Quantum free energy of a double well with a promoting mode at T = 1

With ħ and Boltzmann's constant 1, H = (p_x² + p_y²)/2 + V on the whole plane, and V = −x² + (9/2)y² + (x² − (1/2)y)² + (1/8)x⁴. Bound F = −T ln Z, where Z = tr e^(−H/T).

Bounds are rounded outwards (lower ones down, upper ones up), and the gaps between them come from the printed numbers, unless stated otherwise.

Expanded, V = (9/8)x⁴ − x²y − x² + (19/4)y².

Take a Gaussian state centred at (0, 1/30) with covariances [2/5, 0; 0, 1/6] in position and [5/4, 0; 0, 7/4] in momentum. By Wick, ⟨x⁴⟩ = 12/25, ⟨x²y⟩ = 1/75, ⟨x²⟩ = 2/5 and ⟨y²⟩ = 151/900, so ⟨H⟩ = 3/2 + 27/50 − 1/75 − 2/5 + 2869/3600 = 349/144. The covariances' product has eigenvalues (n + ½)² = 7/24, 1/2, and those Bose occupations give the entropy S = Σ[(n + 1)ln(n + 1) − n ln n] ≈ 0.72305. Any state has ⟨H⟩ − TS ≥ F (Gibbs–Bogoliubov), so F ≤ 1.7006.

Oscillator states |n,m⟩ of frequencies 7/4 and 37/12 about (0, 1/12) have ⟨H⟩ ≈ 0.55102n² + 0.80697n + 3.0822m + 1.9776, whose lowest values are 1.978, 3.336, 5.060, 5.796, 6.418, 8.142. By Peierls's inequality their Boltzmann factors sum to at most Z, so all those with n, m ≤ 17 together give F ≤ 1.6840.

From below, V = (11/16)x² + (9/2)y² − (3/4)y − 81/128 + P with P = (x² − (1/2)y − 3/4)² + (1/8)(x² − 3/4)² ≥ 0. Dropping P lowers every level, and leaves a harmonic well with floor −85/128 at (0, 1/12) and ω² = 11/8, 9. The floor plus Σ T ln(2 sinh(ω/2T)), about −0.6641 + 0.2159 + 1.4489, gives F ≥ 1.0007.

Golden–Thompson, tr e^(A+B) ≤ tr e^A e^B, puts F above its classical value: Z ≤ (T/2π) ∫e^(−V/T). The first factor is 0.159155, and interval arithmetic puts the integral at most 2.1682, so F ≥ 1.0639.

Jensen's inequality for paths about their centroid (Feynman–Hibbs) smears V with variance 1/(12T) = 1/12 into (9/8)x⁴ − x²y − (7/16)x² + (19/4)y² − (1/12)y + 43/128. The same formula then bounds Z from below, with an integral of at least 1.2146, so F ≤ 1.6435.

Another split, picked for its gap in a larger basis, is V = (37/8)x² + (9/2)y² − (5/2)y − 225/32 + P with P = (x² − (1/2)y − 5/2)² + (1/8)(x² − 5/2)². Now keep P, and let Π project on the harmonic well's states of few quanta. The levels of ΠHΠ bound F from above. Replacing P by the smaller PΠ(ΠPΠ)⁻¹ΠP (Bazley–Fox) bounds it from below, and changes only finitely many harmonic levels, so the rest sum exactly. Gaps are relative to the estimated mean energy above V's minimum, Δ ≈ 2.66.
quanta | states | F ≥ | F ≤ | gap/Δ | time
1 | 3 | 0.037 | 2.070 | 76% | <0.01 s
2 | 6 | 1.303 | 1.755 | 17% | <0.01 s
4 | 15 | 1.5980 | 1.6073 | 0.35% | <0.01 s
6 | 28 | 1.6006 | 1.6024 | 0.068% | 0.01 s
8 | 45 | 1.60089 | 1.60100 | 0.0041% | 0.01 s
12 | 91 | 1.6009054 | 1.6009072 | 6.8×10⁻⁵% | 0.04 s
16 | 153 | 1.6009057 | 1.6009059 | 7.5×10⁻⁶% | 0.08 s
With 15 states the first levels lie in [1.910, 1.912], [3.23, 3.26], [4.91, 4.93], [5.42, 5.47], [6.25, 6.35], [7.70, 8.08]. With the first split, 45 states would leave an unrounded gap of 0.46% of Δ. That split's harmonic bound beats the first row's lower bound.

These are the bounds on F over a range of temperatures, with each simple method's parameters chosen anew.
T | harmonic: F ≥ | classical: F ≥ | 153 states | Gaussian: F ≤ | Peierls: F ≤ | Hibbs: F ≤
2 | −0.604 | −0.026 | [0.292, 0.293] | 0.487 | 0.428 | 0.301
1 | 1.000 | 1.063 | [1.600, 1.601] | 1.701 | 1.684 | 1.644
1/2 | 1.401 | 1.025 | [1.875, 1.876] | 1.931 | 1.930 | 2.082
1/4 | 1.484 | 0.716 | [1.909, 1.910] | 1.953 | 1.953 | 2.728